Bound states of a tree with four attractive vertices and four leads

The wires are AB, AD, BC, BE, DF of length 1. Half-infinite leads start at B, C, D and F. A continuous ψ has the energy ∫ψ′² + Σαψ(vertex)², with α = −3/2 at B and F; α = −1 at A and C; α = 0 at D and E. Count the levels λ = −κ² below the continuum, and bound them.

Bounds on λ and κ are rounded outwards (lower ones down, upper ones up), and for the supersolution κ coth κℓ is rounded down and κ/sinh κℓ up. Percentages and factors come from the printed bounds, and are rounded up.

For given vertex values, named after the vertices, the least energy is approached with ψ linear on the wires and nearly constant on the leads:

A² + 3B²/2 + 2D² + E² − F²/2 − 2AB − 2AD − 2BC − 2BE − 2DF
= (E − B)² − (1/2)(F + 2D)² + 4(D − A/4)² + (3/4)(A − 4B/3)² − (5/6)(B + 6C/5)² + (6/5)C².

With two negative squares, there are exactly two negative levels.

Cutting every wire at its midpoint lowers all levels, and forcing ψ = 0 at a vertex's neighbours raises the lowest. Either way, each attractive vertex is left at the centre of a star, whose κ solves one equation.

vertex | cut star | pinned star
A | κ[2 tanh(κ/2)] = 1, κ ≤ 1.044 | unbound: Σ1/ℓ = 2 ≥ 1
B | κ[1 + 3 tanh(κ/2)] = 3/2, κ ≤ 0.732 | unbound: Σ1/ℓ = 3 ≥ 3/2
C | κ[1 + tanh(κ/2)] = 1, κ ≤ 0.739 | unbound: Σ1/ℓ = 1 ≥ 1
F | κ[1 + tanh(κ/2)] = 3/2, κ ≤ 1.021 | κ[1 + coth(κ)] = 3/2, κ ≥ 0.437

So −1.09 ≤ λ₁ ≤ −0.190.

For given vertex values, the least energy plus κ²∫ψ² is a quadratic form. Its matrix Q has the diagonal α + κ×(leads) + Σκ coth κℓ and the off-diagonals −κ/sinh κℓ. At κ = 0.76, (κ coth κℓ, κ/sinh κℓ) is (1.185, 0.910) for ℓ = 1. Rounded down and applied to (36, 27, 26, 27, 21, 56), Q gives

A: 1.370×36 − 0.910×(27 + 27) = 0.18
B: 2.815×27 − 0.910×(36 + 26 + 21) = 0.475
C: 0.945×26 − 0.910×27 = 0
D: 3.130×27 − 0.910×(36 + 56) = 0.79
E: 1.185×21 − 0.910×27 = 0.315
F: 0.445×56 − 0.910×27 = 0.35

Such a positive vector with no negative row (a supersolution) makes Q positive semidefinite, so λ₁ ≥ −0.5776. In general Q has one negative pivot for each level below −κ². Take the pivots from A to F.

At κ = 0.755 they are 1.37, 2.20, 0.560, 2.23, 0.471, 0.0038, and at 0.754 the negative one is F's −8.7×10⁻⁵, so −0.5701 ≤ λ₁ ≤ −0.5685.
At κ = 0.604 they are 1.24, 1.74, 0.214, 1.13, −2.11, 0.00026, and at 0.603 the negative ones are E's −2.2 and F's −0.0035, so −0.3649 ≤ λ₂ ≤ −0.3636.

Against those upper bounds, κ² of the deepest cut stars overstates the binding energies by at most 92% and a factor of 2.9, and the supersolution, with κ set just above the numerical ground state's, overstates the first by at most 1.7%.

With R the inverse of the zero-energy form's matrix, changing one α by −1/Rᵥᵥ makes that form singular, and a level passes through zero.

vertex | α | Rᵥᵥ | the count becomes
A | −1 | 4/3 | 3 for α < −7/4
B | −3/2 | 0 | 2 for every α
C | −1 | 5/6 | 3 for α < −11/5
D | 0 | 1/3 | 3 for α < −3
E | 0 | 1 | 3 for α < −1
F | −3/2 | −2/3 | 1 for α ≥ 0